The best shape of cluster for the t–Jz model on the pyrochlore lattice at n = 3/4

Spin-½ electrons move on an infinite three-dimensional lattice with sites A, B, C and D in each cell, and the operators c are projected so that no site is doubly occupied. Each cell's bonds, with the far end's cell offset in brackets, are A–B, A–C, A–D, B–C, B–D, C–D, B–A(1,0,0), C–A(0,1,0), D–A(0,0,1), B–D(1,0,−1), B–C(1,−1,0), C–D(0,1,−1). Each site has six bonds.

  H = Σ_bonds [−t T_ij + Jz(Sᶻ_i Sᶻ_j − (1/4) n_i n_j)],

with T_ij = Σ_σ (c†_iσ c_jσ + h.c.), n_i = n_i↑ + n_i↓ and S_i the spin at i. Here t = 1 and Jz = 0.4. There are n = 3/4 electrons per site, or 3 per cell, with any magnetization, and e is the ground-state energy per site.

Which of these clusters of six sites gives the highest lower bound on e? Sites are named by position, so B100 is site B of cell (1,0,0).
  (a) A001 B001 B010 D010 C100 D100
  (b) A001 B001 C001 B010 D010 C100
  (c) A011 B011 A101 C101 A110 D110
  (d) B001 C001 B010 D010 C100 D100
  (e) A001 B001 C001 B010 D010 A011
  (f) A001 B001 C001 A010 B010 D010
  (g) A000 B000 C000 D000 A001 B001
  (h) A000 B000 C000 D000 A001 A010
  (i) A001 B001 C001 D001 D010 A011

Bounds are rounded outwards (lower ones down, upper ones up), and a tiny safety margin can shift even round values. Gaps come from the printed numbers.

Averaging a ground state over the lattice's symmetries keeps its energy and gives equivalent terms equal means. All sites are equivalent. So if a cluster operator h has the same total coefficient, for each type of term, as one cell of H − μ Σ n_i, then 4e − 3μ = ⟨h⟩, which is at least the lowest level λ of h over all sectors of particle number and Sᶻ. Each bound has its own best μ, and a cluster's means refer to a mixture of the lowest states of h with the right density. A cell has twelve bonds, so with the sites numbered as listed, equal weights are:
cluster | bonds | shape | weight of a bond | of a site
(a) | 12 26 34 35 56 | path | 12/5 | 2/3
(b) | 12 13 23 35 45 46 | triangle, three dangling sites | 2 | 2/3
(c) | 12 24 26 34 46 56 | triangle, three dangling sites | 2 | 2/3
(d) | 12 16 24 34 35 56 | 6-ring | 2 | 2/3
(e) | 12 13 23 35 36 45 56 | two triangles, one dangling site | 12/7 | 2/3
(f) | 12 13 23 36 45 46 56 | two triangles | 12/7 | 2/3
(g) | 12 13 14 23 24 34 45 56 | four triangles, two dangling sites | 3/2 | 2/3
(h) | 12 13 14 23 24 34 36 45 | four triangles, two dangling sites | 3/2 | 2/3
(i) | 12 13 14 23 24 34 35 36 56 | five triangles | 4/3 | 2/3

Upper bounds come from trial states. Uncorrelated sites, filled at random, have energy −0.16875. A Fermi sea with one fixed spin direction on each site (a net spin of 0.17 per site, densities that differ by up to 0.33 on equivalent sites) gives e ≤ −0.7021. Separate rods holding 17/24 of the bonds, in matrix-product states of bond dimension 120, give e ≤ −0.9170. A gap is the distance from a lower bound to −0.9170, relative to the energy −0.16875 + 0.9170 ≈ 0.7483 gained over the uncorrelated sites.

Each bound is at its best μ. N lists the particle numbers in one optimal mixture, with uncertified probabilities.
cluster | equal weights | optimized weights | gap | N | seconds
(a) | −1.7392 | −1.6970 | 104% | 4 (0.50), 5 (0.50) | 0.1
(b) | −1.7117 | −1.5987 | 91% | 4 (0.50), 5 (0.50) | 0.3
(c) | −1.6522 | −1.5479 | 84% | 4 (0.50), 5 (0.50) | 0.1
(d) | −1.6356 | −1.6356 | 96% | 4 (0.50), 5 (0.50) | 0.1
(e) | −1.6085 | −1.4916 | 77% | 4 (0.50), 5 (0.50) | 0.3
(f) | −1.6464 | −1.5624 | 86% | 4 (0.50), 5 (0.50) | 0.2
(g) | −1.4435 | −1.2352 | 43% | 2 (0.011), 3 (0.301), 4 (0.144), 5 (0.264), 6 (0.280) | 0.2
(h) | −1.4584 | −1.2336 | 42% | 2 (0.110), 4 (0.424), 5 (0.212), 6 (0.254) | 0.3
(i) | −1.4259 | −1.2295 | 42% | 2 (0.02), 3 (0.20), 4 (0.22), 5 (0.39), 6 (0.17) | 0.3

Cluster (i) is best either way. Reweighting helps (h) most, by 0.2248.

The weights of (a), at μ = 3.32, round to
  h = −2.91(T_12 + T_34)/2 − 5.68(T_26 + T_35)/2 − 3.41 T_56 + 1.85(Sᶻ_1 Sᶻ_2 + Sᶻ_3 Sᶻ_4)/2 + 1.95(Sᶻ_2 Sᶻ_6 + Sᶻ_3 Sᶻ_5)/2 + Sᶻ_5 Sᶻ_6 − 0.18(n_1 n_2 + n_3 n_4)/2 − 0.61(n_2 n_6 + n_3 n_5)/2 − 0.41 n_5 n_6 − 1.36(n_1 + n_4)/2 − 4.75(n_2 + n_3)/2 − 7.17(n_5 + n_6)/2.
With 0, 1, 2, … electrons the lowest levels are about 0.00, −8.40, −13.30, −15.80, −16.747, −16.748, −15.68. The proved minimum gives e ≥ [−16.7480 + 3.32 × 3]/4 = −1.6970.

The weights of (h), at μ = 3.33, round to
  h = −1.88 T_12 − 7.48(T_13 + T_14 + T_23 + T_24)/4 − 1.88 T_34 − 0.76(T_36 + T_45)/2 + 0.78 Sᶻ_1 Sᶻ_2 + 3.2(Sᶻ_1 Sᶻ_3 + Sᶻ_1 Sᶻ_4 + Sᶻ_2 Sᶻ_3 + Sᶻ_2 Sᶻ_4)/4 + 0.82 Sᶻ_3 Sᶻ_4 − 0.08 n_1 n_2 + 0.73(n_1 n_3 + n_1 n_4 + n_2 n_3 + n_2 n_4)/4 + 0.49 n_3 n_4 − 2.34(n_3 n_6 + n_4 n_5)/2 − 7.69(n_1 + n_2)/2 − 7.1(n_3 + n_4)/2 + 1.47(n_5 + n_6)/2.
The levels are about 0.00, −9.33, −14.932, −14.926, −14.925, −14.925, −14.920. The proved minimum gives e ≥ [−14.9321 + 3.33 × 3]/4 ≥ −1.2356. A separate certificate, not shown, has less rounded coefficients, and its own minimum over all particle numbers gives −1.2336.

For (i), at μ = 3.32, h is the sum over rows of the coefficient times the average of the operators.
operators | equal share | mean at equal shares (uncertified) | optimized coefficient, rounded
T_ij, total −12:
  T_12, T_14, T_24 | 1/3 | 0.36 | −5.63
  T_13, T_23, T_34 | 1/3 | 0.39 | −5.64
  T_35, T_36 | 2/9 | 0.52 | −0.73
  T_56 | 1/9 | 0.34 | 0
Sᶻ_i Sᶻ_j, total 4.8:
  Sᶻ_1 Sᶻ_2, Sᶻ_1 Sᶻ_4, Sᶻ_2 Sᶻ_4 | 1/3 | −0.06 | 1.62
  Sᶻ_1 Sᶻ_3, Sᶻ_2 Sᶻ_3, Sᶻ_3 Sᶻ_4 | 1/3 | −0.03 | 2.9
  Sᶻ_3 Sᶻ_5, Sᶻ_3 Sᶻ_6 | 2/9 | −0.04 | 0.19
  Sᶻ_5 Sᶻ_6 | 1/9 | −0.16 | 0.09
n_i n_j, total −1.2:
  n_1 n_2, n_1 n_4, n_2 n_4 | 1/3 | 0.53 | −0.31
  n_1 n_3, n_2 n_3, n_3 n_4 | 1/3 | 0.42 | 0.97
  n_3 n_5, n_3 n_6 | 2/9 | 0.43 | −1.89
  n_5 n_6 | 1/9 | 0.66 | 0.03
n_i, total −13.28:
  n_1, n_2, n_4 | 1/2 | 0.75 | −11.27
  n_3 | 1/6 | 0.60 | −3.2
  n_5, n_6 | 1/3 | 0.83 | 1.19
The levels are about 0.00, −9.27, −14.869, −14.874, −14.878, −14.879, −14.882. The proved minimum gives e ≥ [−14.8817 + 3.32 × 3]/4 ≥ −1.2305. A separate certificate with less rounded coefficients gives −1.2295. Equal weights let ⟨n_5 n_6⟩ exceed ⟨n_1 n_3⟩ by 0.24, and the optimum brings both to about 0.55.

The gap 0.3125 of (i) splits among the terms of H by the difference of their uncertified means:
term | coefficient per site | mean in the bound | in the best trial state | part of the gap
T_ij | −3 | 0.3331 | 0.2396 | 0.281
Sᶻ_i Sᶻ_j | 1.2 | −0.0537 | −0.0285 | 0.030
n_i n_j | −0.3 | 0.5532 | 0.5470 | 0.002

Two shapes can share H, each adding its own λ. Pairing (i) with (a), (b), (c), (d), (e), (f), (g) or (h) gains nothing at this precision.

Result: −1.2295 ≤ e ≤ −0.9170, a gap of 42%. The lower bound comes from the separate certificate for cluster (i). The best mean-field energy found, −0.7021, is too high by 0.2149 to 0.5274.

With Jz set to zero, the optimized bounds become (a) −1.3914, (b) −1.3724, (c) −1.3274, (d) −1.3661, (e) −1.2998, (f) −1.3501, (g) −1.0001, (h) −1.0001 and (i) −1.0001, so now (g), (h) and (i) tie for best.